Do the charges −1, −0.95 and 1.05 bind at masses 1, 0.9 and 1/4?

In the 3D continuum (ħ = 1), three particles with masses 1, 0.9 and 1/4 and charges −1, −0.95 and 1.05 have
H = p₁²/2 + 5p₂²/9 + 2p₃² + 0.95/r₁₂ − 1.05/r₁₃ − 0.9975/r₂₃.
E is the bottom of the spectrum at zero total momentum.

Final and intermediate bounds are rounded outwards (lower ones down, upper ones up), with their coefficients rounded in the safe direction. Percentages come from the printed numbers.

1. The threshold. The atom 13 has reduced mass 0.2 and energy −0.11025 and the atom 23 has reduced mass 9/46 and energy −1432809/14720000, so binding means E < −0.11025. Far away, particle 2 feels −0.0475/r, which guarantees some binding but not how much.

2. One exponential. Any state's mean energy bounds E from above. Put r₁₂ = x + y, r₁₃ = x + z, r₂₃ = y + z, with volume r₁₂r₁₃r₂₃ dx dy dz. For the weight exp(−αx − βy − γz), let Π = αβγ. In units of 1/Π³, the overlap (the integral of 1) is 2(α + β + γ)(αβ + αγ + βγ) − 4Π, and the integral of 1/r₁₂ is 2α²β² + (α + β + γ)Π. By parts, ψ = e^(−F) has ⟨p²⟩ = ⟨∇²F⟩/2. Between two exponentials with exponents a, b and a′, b′ at a particle, its p² gives (a + b)(a′ + b′) − (ab′ + a′b)(1 − cos θ), with θ the angle there, and the integral of 1 − cos θ₁ is 4α²(β + γ). Take ψ = exp(−r₁₂/2 − 7r₁₃ − r₂₃/2).
ψ² has (α, β, γ) = (15, 2, 15), Π = 450 and overlap 2·32·285 − 4·450 = 16440. 1/r₁₂ gives 2·30² + 14400 = 16200, 1/r₁₃ gives 2·225² + 14400 = 115650 and 1/r₂₃ gives 2·30² + 14400 = 16200.
Then p₁² gives (1/2)·16200 + 7·115650 = 817650, p₂² gives (1/2)·16200 + (1/2)·16200 = 16200 and p₃² gives 7·115650 + (1/2)·16200 = 817650. The kinetic energy is (1/2)·817650 + (5/9)·16200 + 2·817650 = 2053125 and the net attraction is −0.95·16200 + 1.05·115650 + 0.9975·16200 = 122202.
Multiplying the exponents by λ gives ⟨H⟩ ≤ 124.886λ² − 7.43321λ. At λ ≈ 0.02976, E ≤ −7.43321²/(4·124.886) ≤ −0.11060. That is 0.32% below −0.11025.

3. Two exponentials. Take ψ = φ + 2χ/3, with φ = exp(−4r₁₃ − 8r₂₃) and χ = exp(−r₁₂ − 8r₁₃ − r₂₃).
φ² has (α, β, γ) = (8, 16, 24), Π = 3072 and overlap 2·48·704 − 4·3072 = 55296. 1/r₁₂ gives 2·128² + 147456 = 180224, 1/r₁₃ gives 2·192² + 147456 = 221184 and 1/r₂₃ gives 2·384² + 147456 = 442368.
Then p₁² gives 4·221184 = 884736, p₂² gives 8·442368 = 3538944 and p₃² gives 4·221184 + 8·442368 = 4423680. The kinetic energy is (1/2)·884736 + (5/9)·3538944 + 2·4423680 = 11255808 and the net attraction is −0.95·180224 + 1.05·221184 + 0.9975·442368 = 502292.48.
φχ has (α, β, γ) = (13, 10, 21), Π = 2730 and overlap 2·44·613 − 4·2730 = 43024. 1/r₁₂ gives 2·130² + 120120 = 153920, 1/r₁₃ gives 2·273² + 120120 = 269178 and 1/r₂₃ gives 2·210² + 120120 = 208320. The three 1 − cos θ give 20956, 13600 and 40572.
Then p₁² gives 36·43024 − 4·20956 = 1465040, p₂² gives 16·43024 − 8·13600 = 579584 and p₃² gives 108·43024 − 68·40572 = 1887696. The kinetic energy is (1/2)·1465040 + (5/9)·579584 + 2·1887696 = 43469128/9 and the net attraction is −0.95·153920 + 1.05·269178 + 0.9975·208320 = 344212.1.
χ² has (α, β, γ) = (18, 4, 18), Π = 1296 and overlap 2·40·468 − 4·1296 = 32256. 1/r₁₂ gives 2·72² + 51840 = 62208, 1/r₁₃ gives 2·324² + 51840 = 261792 and 1/r₂₃ gives 2·72² + 51840 = 62208.
Then p₁² gives 62208 + 8·261792 = 2156544, p₂² gives 62208 + 62208 = 124416 and p₃² gives 8·261792 + 62208 = 2156544. The kinetic energy is (1/2)·2156544 + (5/9)·124416 + 2·2156544 = 5460480 and the net attraction is −0.95·62208 + 1.05·261792 + 0.9975·62208 = 277836.48.
Relative to φ², the other two have the weights (4/3)·(512/455)³ ≈ 1.899829 and (4/9)·(64/27)³ ≈ 5.919242. The sums are about 327965.3 for the norm, 52753700 for the kinetic energy and 2800818 for the attraction.
Multiplying the exponents by λ gives ⟨H⟩ ≤ 160.852λ² − 8.53998λ. At λ ≈ 0.02655, E ≤ −8.53998²/(4·160.852) ≤ −0.11335.

Result: E ≤ −0.11335. The system is bound by at least 0.11335 − 0.11025 = 0.0031, or about 2.8% of the atom's binding energy. A large basis gives −0.11770 (uncertified), so the proof finds about 42% of the binding.
Step 3's state has ⟨1/r₁₂⟩ ≤ 0.0681, ⟨1/r₁₃⟩ ≈ 0.185 and ⟨1/r₂₃⟩ ≈ 0.0977. So it stays below −0.11025 while the coefficient of 1/r₁₂ is under 0.95 + 0.0031/0.0681 ≥ 0.995.

Second case. Three particles with masses 1, 0.9 and 1/4 and charges −1, −1.05 and 1.05 have
H = p₁²/2 + 5p₂²/9 + 2p₃² + 1.05/r₁₂ − 1.05/r₁₃ − 1.1025/r₂₃.

1. The threshold. The atom 13 has reduced mass 0.2 and energy −0.11025 and the atom 23 has reduced mass 9/46 and energy −1750329/14720000, so binding means E < −1750329/14720000 ≈ −0.11891.

2. One exponential. Take ψ = exp(−r₁₂/2 − 13r₂₃/2).
ψ² has (α, β, γ) = (1, 14, 13), Π = 182 and overlap 2·28·209 − 4·182 = 10976. 1/r₁₂ gives 2·14² + 5096 = 5488, 1/r₁₃ gives 2·13² + 5096 = 5434 and 1/r₂₃ gives 2·182² + 5096 = 71344.
Then p₁² gives (1/2)·5488 = 2744, p₂² gives (1/2)·5488 + (13/2)·71344 = 466480 and p₃² gives (13/2)·71344 = 463736. The kinetic energy is (1/2)·2744 + (5/9)·466480 + 2·463736 = 10691996/9 and the net attraction is −1.05·5488 + 1.05·5434 + 1.1025·71344 = 78600.06.
Multiplying the exponents by λ gives ⟨H⟩ ≤ 108.237λ² − 7.16108λ. At λ ≈ 0.03308, E ≤ −7.16108²/(4·108.237) ≤ −0.11844. That is 0.39% above −1750329/14720000.

3. Two exponentials. Take ψ = φ + 0.9χ, with φ = exp(−8r₁₃ − 3r₂₃) and χ = exp(−r₁₂ − r₁₃ − 8r₂₃).
φ² has (α, β, γ) = (16, 6, 22), Π = 2112 and overlap 2·44·580 − 4·2112 = 42592. 1/r₁₂ gives 2·96² + 92928 = 111360, 1/r₁₃ gives 2·352² + 92928 = 340736 and 1/r₂₃ gives 2·132² + 92928 = 127776.
Then p₁² gives 8·340736 = 2725888, p₂² gives 3·127776 = 383328 and p₃² gives 8·340736 + 3·127776 = 3109216. The kinetic energy is (1/2)·2725888 + (5/9)·383328 + 2·3109216 = 7794336 and the net attraction is −1.05·111360 + 1.05·340736 + 1.1025·127776 = 381717.84.
φχ has (α, β, γ) = (10, 12, 20), Π = 2400 and overlap 2·42·560 − 4·2400 = 37440. 1/r₁₂ gives 2·120² + 100800 = 129600, 1/r₁₃ gives 2·200² + 100800 = 180800 and 1/r₂₃ gives 2·240² + 100800 = 216000. The three 1 − cos θ give 12800, 17280 and 35200.
Then p₁² gives 16·37440 − 8·12800 = 496640, p₂² gives 27·37440 − 3·17280 = 959040 and p₃² gives 99·37440 − 67·35200 = 1348160. The kinetic energy is (1/2)·496640 + (5/9)·959040 + 2·1348160 = 3477440 and the net attraction is −1.05·129600 + 1.05·180800 + 1.1025·216000 = 291900.
χ² has (α, β, γ) = (4, 18, 18), Π = 1296 and overlap 2·40·468 − 4·1296 = 32256. 1/r₁₂ gives 2·72² + 51840 = 62208, 1/r₁₃ gives 2·72² + 51840 = 62208 and 1/r₂₃ gives 2·324² + 51840 = 261792.
Then p₁² gives 62208 + 62208 = 124416, p₂² gives 62208 + 8·261792 = 2156544 and p₃² gives 62208 + 8·261792 = 2156544. The kinetic energy is (1/2)·124416 + (5/9)·2156544 + 2·2156544 = 5573376 and the net attraction is −1.05·62208 + 1.05·62208 + 1.1025·261792 = 288625.68.
Relative to φ², the other two have the weights 1.8·(22/25)³ ≈ 1.226650 and 0.81·(44/27)³ ≈ 3.505514. The sums are about 201591.6 for the norm, 31597490 for the kinetic energy and 1751558 for the attraction.
Multiplying the exponents by λ gives ⟨H⟩ ≤ 156.741λ² − 8.68864λ. At λ ≈ 0.02772, E ≤ −8.68864²/(4·156.741) ≤ −0.12040.

Result: E ≤ −0.12040. The system is bound by at least 0.12040 − 1750329/14720000 ≥ 0.00149, or about 1.3% of the atom's binding energy, which step 2's state missed. A large basis gives −0.12527 (uncertified), so the proof finds about 23% of the binding.
Step 3's state has ⟨1/r₁₂⟩ ≤ 0.0672, ⟨1/r₁₃⟩ ≈ 0.107 and ⟨1/r₂₃⟩ ≈ 0.180. So it stays below −1750329/14720000 while the coefficient of 1/r₁₂ is under 1.05 + 0.00149/0.0672 ≥ 1.072.